21 free fermions in a polyomino of 14 squares

· A B · ·
· C D E F
G H I J ·
K L M N ·

A to N are unit squares. Spinless fermions fill the lowest 21 levels λₙ of the continuum −∇² in their union, which has hard walls. Bound each level and the total energy. Which level is sin πx sin πy?

Bounds are rounded outwards (lower ones down, upper ones up). Gaps and percentages come from the printed bounds.

With area 14, the Li–Yau bound on the sum is 2π×21²/14 ≥ 197.9. Cutting the region into rectangles, and freeing each side that isn't entirely wall, lowers every level. A rectangle's levels are π² times the sum of (half-waves/length)² along x and y:

piece | size | hard on | levels/π²
ABCD | 2×2 | left, top | (1/4)² + (1/4)² = 1/8; (1/4)² + (3/4)² = 5/8; (3/4)² + (1/4)² = 5/8; (3/4)² + (3/4)² = 9/8; (1/4)² + (5/4)² = 13/8; (5/4)² + (1/4)² = 13/8; (3/4)² + (5/4)² = 17/8; (5/4)² + (3/4)² = 17/8; too high: (1/4)² + (7/4)² = 25/8
EF | 2×1 | right, top | (1/4)² + (1/2)² = 5/16; (3/4)² + (1/2)² = 13/16; (5/4)² + (1/2)² = 29/16; too high: (1/4)² + (3/2)² = 37/16
GHIJKLMN | 4×2 | left, right, bottom | (1/4)² + (1/4)² = 1/8; (1/2)² + (1/4)² = 5/16; (1/4)² + (3/4)² = 5/8; (3/4)² + (1/4)² = 5/8; (1/2)² + (3/4)² = 13/16; 1 + (1/4)² = 17/16; (3/4)² + (3/4)² = 9/8; 1 + (3/4)² = 25/16; (1/4)² + (5/4)² = 13/8; (5/4)² + (1/4)² = 13/8; (1/2)² + (5/4)² = 29/16; (3/4)² + (5/4)² = 17/8; (5/4)² + (3/4)² = 17/8; too high: (3/2)² + (1/4)² = 37/16

Hard partitions raise every level:

piece | size | levels/π²
ABCD | 2×2 | (1/2)² + (1/2)² = 1/2; (1/2)² + 1 = 5/4; 1 + (1/2)² = 5/4; 1 + 1 = 2; (1/2)² + (3/2)² = 5/2; (3/2)² + (1/2)² = 5/2; too high: 1 + (3/2)² = 13/4
EF | 2×1 | (1/2)² + 1 = 5/4; 1 + 1 = 2; too high: (3/2)² + 1 = 13/4
GHIJKLMN | 4×2 | (1/4)² + (1/2)² = 5/16; (1/2)² + (1/2)² = 1/2; (3/4)² + (1/2)² = 13/16; (1/4)² + 1 = 17/16; (1/2)² + 1 = 5/4; 1 + (1/2)² = 5/4; (3/4)² + 1 = 25/16; (5/4)² + (1/2)² = 29/16; 1 + 1 = 2; (1/4)² + (3/2)² = 37/16; (1/2)² + (3/2)² = 5/2; (3/2)² + (1/2)² = 5/2; (5/4)² + 1 = 41/16; too high: (3/4)² + (3/2)² = 45/16

Crouzeix–Raviart levels μₙ on triangles of diameter at most h give 1/λₙ ≤ 1/μₙ + (0.1893h)² (Liu). This proves λ₂₅ ≥ 28.4, which lets the Lehmann–Goerisch method turn 24 piecewise polynomial Ritz functions into lower bounds. Level by level, there are four lower bounds and two upper ones:

n | ≥ cut | ≥ enclosing 5×4 box | ≥ Liu | ≥ Lehmann | ≤ Ritz | ≤ partitioned
1 | 1.23 | 1.01 | 1.72 | 1.7397 | 1.7398 | 3.09
2 | 1.23 | 2.19 | 3.78 | 3.8057 | 3.8058 | 4.94
3 | 3.08 | 2.86 | 4.20 | 4.2312 | 4.2313 | 4.94
4 | 3.08 | 4.04 | 6.30 | 6.3547 | 6.3548 | 8.02
5 | 6.16 | 4.16 | 6.94 | 6.9964 | 6.9965 | 10.49
6 | 6.16 | 5.94 | 8.41 | 8.5053 | 8.5054 | 12.34
7 | 6.16 | 6.02 | 9.90 | 10.0293 | 10.0295 | 12.34
8 | 6.16 | 6.93 | 10.84 | 10.9521 | 10.9522 | 12.34
9 | 8.01 | 7.13 | 11.56 | 11.7107 | 11.7109 | 12.34
10 | 8.01 | 8.78 | 12.13 | 12.2735 | 12.2736 | 12.34
11 | 10.48 | 9.10 | 13.57 | 13.7615 | 13.7616 | 15.43
12 | 11.10 | 10.26 | 14.96 | 15.1754 | 15.1756 | 17.89
13 | 11.10 | 10.48 | 15.84 | 16.0786 | 16.0788 | 19.74
14 | 15.42 | 11.44 | 16.99 | 17.2544 | 17.2549 | 19.74
15 | 16.03 | 11.86 | 17.03 | 17.2805 | 17.2809 | 19.74
16 | 16.03 | 12.33 | 19.35 | 19.7391 | 19.7393 | 22.83
17 | 16.03 | 13.42 | 19.50 | 19.8981 | 19.8989 | 24.68
18 | 16.03 | 14.82 | 20.44 | 20.8268 | 20.8276 | 24.68
19 | 17.88 | 15.42 | 22.78 | 23.2344 | 23.2387 | 24.68
20 | 17.88 | 15.81 | 23.51 | 24.0571 | 24.0609 | 24.68
21 | 20.97 | 16.18 | 23.75 | 24.2234 | 24.2301 | 25.30

Below, bracketing sums the cut and partitioned columns, and the finer Liu row and the last row sum theirs. The other rows are separate runs. Rows with a polynomial degree use Lehmann–Goerisch and Ritz, on meshes that are plain or graded towards the re-entrant corners. Liu's totals are compared with the last upper bound.

method | size | total ≥ | total ≤ | gap/upper | time
bracketing | 3 and 3 pieces | 218 | 333 | 35% | –
Liu, h = 0.50 | 318 edges | 230.4 | – | 20% | 40 ms
Liu, h = 0.13 | 5304 edges | 283.5 | – | 1.6% | 0.6 s
degree 2 | 95 functions | no bound, as Ritz value 24 is 31.49 | 317.3 | – | 8 ms
degree 3 | 226 functions | 276 | 291 | 5.2% | 20 ms
degree 3, graded | 532 functions | 281.9 | 289.6 | 2.7% | 50 ms
degree 5, graded | 2396 functions | 288.127 | 288.148 | 0.0073% | 0.2 s

The function sin πx sin πy vanishes on every grid line, so 2π² = 19.739… is an exact level. Only the enclosure of λ₁₆ contains it, so it is that level, and simple. It has 14 nodal domains, where Courant's theorem allows 16.